Exactly solvable pieces for the spin-1/2 Heisenberg model on the line graph of the Cairo pentagonal lattice, J = (1, 1, 1, 1)

Spins 1/2 sit on the infinite line graph of the Cairo pentagonal lattice (a site on each of its bonds, with two sites joined if those bonds meet). Its 2D cell has ten sites (A1 to A8, B1, B2), and B2(−1,0) is B2 shifted by (−1,0) cells. Each cell's 24 bonds form four symmetry classes:
class 1, J₁ = 1: A1–A5, A1–A8, A2–A3, A2–A6, A3–A4, A4–A6, A5–A7, A7–A8 (making squares)
class 2, J₂ = 1: A1–A7, A2–A4, A3–A6, A5–A8 (making dimers)
class 3, J₃ = 1: A1–B1, A2–B1, A3–B2(−1,0), A4–B1(0,−1), A5–B2, A6–B2, A7–B1(1,0), A8–B2(0,1) (making four-arm stars)
class 4, J₄ = 1: A1–A2, A3–A5(−1,0), A4–A7(−1,−1), A6–A8(0,−1) (making dimers)
H = Σ J Sᵢ·Sⱼ counts each bond once, with ħ = 1. Bound the ground-state energy per site, e.

Decimal bounds are rounded outwards (lower ones down, upper ones up). Gaps and percentages come from the printed numbers.

Let cₖ be the mean of ⟨S·S⟩ over class k. The classes have 4/5, 2/5, 4/5 and 2/5 bonds per site, so e = (4/5)c₁ + (2/5)c₂ + (4/5)c₃ + (2/5)c₄. An operator inequality on a small piece, averaged over its symmetry copies, constrains c₁, c₂, c₃ and c₄ in any state. Minimizing e under such constraints gives a lower bound. A piece's sites are numbered as listed, and a sum of spins shares its letter with its quantum number.

Single bonds allow −3/4 ≤ c₁, c₂, c₃, c₄ ≤ 1/4, so e ≥ −9/5, with the optimum c = (−3/4, −3/4, −3/4, −3/4).

Stars.
(a) On the four-arm star {B1, A1, A2, A4(0,1), A7(−1,0)}, K = S₂+S₃+S₄+S₅ and T = S₁+K give S₁·K = (1/2)T(T+1) − (1/2)K(K+1) − 3/8, with minimum −3/2 at (K, T) = (2, 3/2) (next −1 at (1, 1/2), then 0 at (0, 1/2)). Its four bonds of class 3 give 4c₃ ≥ −3/2, which the last optimum's −3 violates.
(b) On the five-arm star {A1, A2, A5, A7, A8, B1}, K = S₂+…+S₆ and T = S₁+K give S₁·K = (1/2)T(T+1) − (1/2)K(K+1) − 3/8, with minimum −7/4 at (K, T) = (5/2, 2) (next −5/4 at (3/2, 1), then −3/4 at (1/2, 0)). Its bonds 1–3, 1–5 (class 1), 1–4 (class 2), 1–6 (class 3) and 1–2 (class 4) give 2c₁ + c₂ + c₃ + c₄ ≥ −7/4, which the last optimum's −15/4 violates.
By (a) and (b), e = (1/10)(4c₃) + (2/5)(2c₁ + c₂ + c₃ + c₄) ≥ −3/20 − 7/10 = −17/20, now at c = (−1/4, −5/8, −3/8, −1/4).

Simplices.
(c) On the triangle {A1, A7, A8}, T = S₁+S₂+S₃ gives S₁·S₂ + S₁·S₃ + S₂·S₃ = (1/2)T(T+1) − 9/8, with minimum −3/4 at T = 1/2 (next 3/4 at 3/2). Its bonds 1–3, 2–3 (class 1) and 1–2 (class 2) give 2c₁ + c₂ ≥ −3/4, which the last optimum's −9/8 violates.
(d) The triangle {A1, A2, B1} has the levels of (c). Its bonds 1–3, 2–3 (class 3) and 1–2 (class 4) give 2c₃ + c₄ ≥ −3/4, which the last optimum's −1 violates.
By (c) and (d), e = (2/5)(2c₁ + c₂) + (2/5)(2c₃ + c₄) ≥ −3/10 − 3/10 = −3/5, now at c = (−1/4, −1/4, 0, −3/4).

Complete multipartite pieces gain nothing, as c = (−1/4, −1/4, 0, −3/4) still satisfies both inequalities kept for these pieces: 2c₁ + 2c₂ ≥ −2, from equal weights on the square {A1, A5, A7, A8} (opposite corners first); and 4c₁ ≥ −2, from equal weights on the square {A1, A7, A5, A8} (opposite corners first).

Pieces with weighted inner bonds.
(e) On the bow tie {B1, A1, A2, A4(0,1), A7(−1,0)}, K = S₂+S₃, L = S₄+S₅, M = K+L and T = S₁+M give 2S₁·M + S₄·S₅ + S₂·S₃ = T(T+1) − M(M+1) + (1/2)L(L+1) + (1/2)K(K+1) − 9/4, with minimum −5/2 at (K, L, M, T) = (0, 1, 1, 1/2) and (1, 1, 2, 3/2) (next −3/2 at (0, 0, 0, 1/2) and (1, 1, 1, 1/2)), up to swapping like groups of sites. Its bonds 1–2, 1–3, 1–4, 1–5 (class 3) and 2–3, 4–5 (class 4), counted with their weights, give 8c₃ + 2c₄ ≥ −5/2, which the last optimum's −3/2 satisfies.
(f) On the 6-site piece {A1, A2, B1, A5, A7, A8}, K = S₂+S₃, L = S₄+S₅+S₆, M = K+L and T = S₁+M give 6S₁·M + 2(S₄·S₅ + S₄·S₆ + S₅·S₆) + 3S₂·S₃ = 3T(T+1) − 3M(M+1) + L(L+1) + (3/2)K(K+1) − 27/4, with minimum −33/4 at (K, L, M, T) = (0, 1/2, 1/2, 0), (0, 3/2, 3/2, 1), (1, 1/2, 3/2, 1) and (1, 3/2, 5/2, 2) (next −21/4 at (1, 1/2, 1/2, 0) and (1, 3/2, 3/2, 1)). Its bonds 1–4, 1–6, 4–5, 5–6 (class 1), 1–5, 4–6 (class 2), 1–3, 2–3 (class 3) and 1–2 (class 4), counted with their weights, give 16c₁ + 8c₂ + 9c₃ + 6c₄ ≥ −33/4, which the last optimum's −21/2 violates.
By (d), (e) and (f), e = (1/40)(2c₃ + c₄) + (3/80)(8c₃ + 2c₄) + (1/20)(16c₁ + 8c₂ + 9c₃ + 6c₄) ≥ −3/160 − 3/32 − 33/80 = −21/40, now at c = (−1/32, −1/2, −1/4, −1/4).

Trial states give upper bounds.
Point the spins in a plane, with A1 at 0°, A2 at 120°, A3 at 180°, A4 at 0°, A5 at 300°, A6 at 300°, A7 at 120°, A8 at 180°, B1 at 240°, B2 at 60° in every cell. Then c₁ = (1/8)cos 60° + (1/8)cos 180°, c₂ = (1/4)cos 120°, c₃ = (1/4)cos 120° and c₄ = (1/4)cos 120°, so e ≤ −1/4 = −0.25.
Put A4, A5, A6, A8 and B1 down and A1, A2, A3, A7 and B2 up in every cell. Then 6 of 8, 2 of 4, 6 of 8 and 2 of 4 bonds are antiparallel, so c = (−1/8, 0, −1/8, 0) and e ≤ −1/5 = −0.2.
On each antiparallel bond, with i up and j down, now apply exp(−2iθ SˣᵢSʸⱼ), and write s = sin θ, u = cos θ. These gates commute, and a partner of spin S shortens a site's mean spin by u^(2S). Summing 2S over a site's partners gives m = 3 (A1, A2, A3, A4, A6, A8, B1, B2) and 4 (A5, A7). With g = uᵐ⁻¹, a gated bond's ⟨S·S⟩ is multiplied by gᵢgⱼ + s(gᵢ + gⱼ), and any other's by u^(2S) for each partner that its ends don't share:
  c₁ = (1/16)u² − (3/32)u⁴ − (1/16)u⁵ − (1/32)u⁶ − (1/4)su² − (1/8)su³
  c₂ = (1/8)u³ − (1/8)u⁴ − (1/4)su²
  c₃ = −(1/16)u⁴ − (1/16)u⁵ − (5/16)su² − (1/16)su³
  c₄ = (1/8)u⁴ − (1/8)u⁵ − (1/8)su² − (1/8)su³
At s = 0.41, c ≈ (−0.19449, −0.07693, −0.20874, −0.07392) and e ≤ −0.3829.
Or isolate the bonds {A1, A5}, {A2, B1}, {A3, A4}, {A6, B2} and {A7, A8}, repeated in every cell. Rotation-averaged ground states make all other bonds vanish. So e ≤ (−5 × 3/4)/10 = −3/8 = −0.375.

Each row keeps the pieces above it, except in the last column. Gaps run from the exact fractions above to the −0.3829 of the gated state, relative to its magnitude.
pieces added | inequalities kept for these pieces (the strongest for each left side) | e ≥ | gap | e ≥ from these and single bonds
single bonds | 8 | −1.8000 | 370% | −1.8000
stars | 20 | −0.8500 | 122% | −0.8500
simplices | 2 | −0.6000 | 57% | −0.6000
complete multipartite pieces | 2 | −0.6000 | 57% | −1.5000
pieces with weighted inner bonds | 69 | −0.5250 | 37% | −0.5250
The last column also rests on:
  4c₃ + 2c₄ ≥ −3/2, from weights 1 (1–2, 1–3, 1–4, 1–5, 2–3, 4–5) on the bow tie {B1, A1, A2, A4(0,1), A7(−1,0)}
  for complete multipartite pieces, e = (4/5)c₃ + (2/5)c₄ + (1/5)(2c₁ + 2c₂) + (1/10)(4c₁) ≥ −3/5 − 3/10 − 2/5 − 1/5 = −3/2
  for pieces with weighted inner bonds, e = (1/80)(4c₃ + 2c₄) + (3/80)(8c₃ + 2c₄) + (1/20)(16c₁ + 8c₂ + 9c₃ + 6c₄) ≥ −3/160 − 3/32 − 33/80 = −21/40
Of the inequalities kept in all rows together, 84 aren't printed above, as no bound in the table needs them.

So −0.5250 ≤ e ≤ −0.3829. The gated state leaves slack 0.2586 in (d), 0.6822 in (e) and 2.2005 in (f). Multiplied by 1/40, 3/80 and 1/20, that is 5%, 18% and 77% of the gap of 0.1421. With e ≤ −0.3829, single bonds and the lettered inequalities force c₁ ≥ −0.500; c₃ ≥ −0.375.

Varying J₂ alone also uses:
  4c₁ + c₂ + 2c₃ ≥ −9/4, from weights 2 (1–2, 1–3, 1–4) and 1 (3–4) on the tailed triangle {A1, B1, A5, A8}
  2c₂ + 3c₃ + 2c₄ ≥ −9/4, from weights 2 (1–2, 1–3, 1–4) and 1 (3–4) on the tailed triangle {A1, A7, A2, B1}
  4c₁ + c₂ + 3c₃ + 2c₄ ≥ −5/2, from weights 2 (1–2, 1–3, 1–4, 1–5) and 1 (2–3, 4–5) on the bow tie {A1, A2, B1, A5, A8}
  8c₁ + 4c₂ + 3c₃ ≥ −15/4, from weights 3 (1–2, 1–3, 1–4, 1–5) and 1 (3–4, 3–5, 4–5) on the 5-site piece {A1, B1, A5, A7, A8}
The bound is then a broken line:
J₂ | optimal c | e ≥
0 to 1/2 | (−13/28, 1/4, −9/28, 1/28) | −43/70 + (1/10)J₂
1/2 to 9/10 | (−51/112, 3/14, −9/28, 1/28) | −17/28 + (3/35)J₂
9/10 to 1 | (−11/32, 1/8, −1/4, −1/4) | −23/40 + (1/20)J₂
1 to 21/20 | (−1/32, −1/2, −1/4, −1/4) | −13/40 − (1/5)J₂
21/20 to 7/4 | (−1/112, −19/28, −9/28, 1/28) | −1/4 − (19/70)J₂
7/4 to 2 | (0, −3/4, −1/4, 0) | −1/5 − (3/10)J₂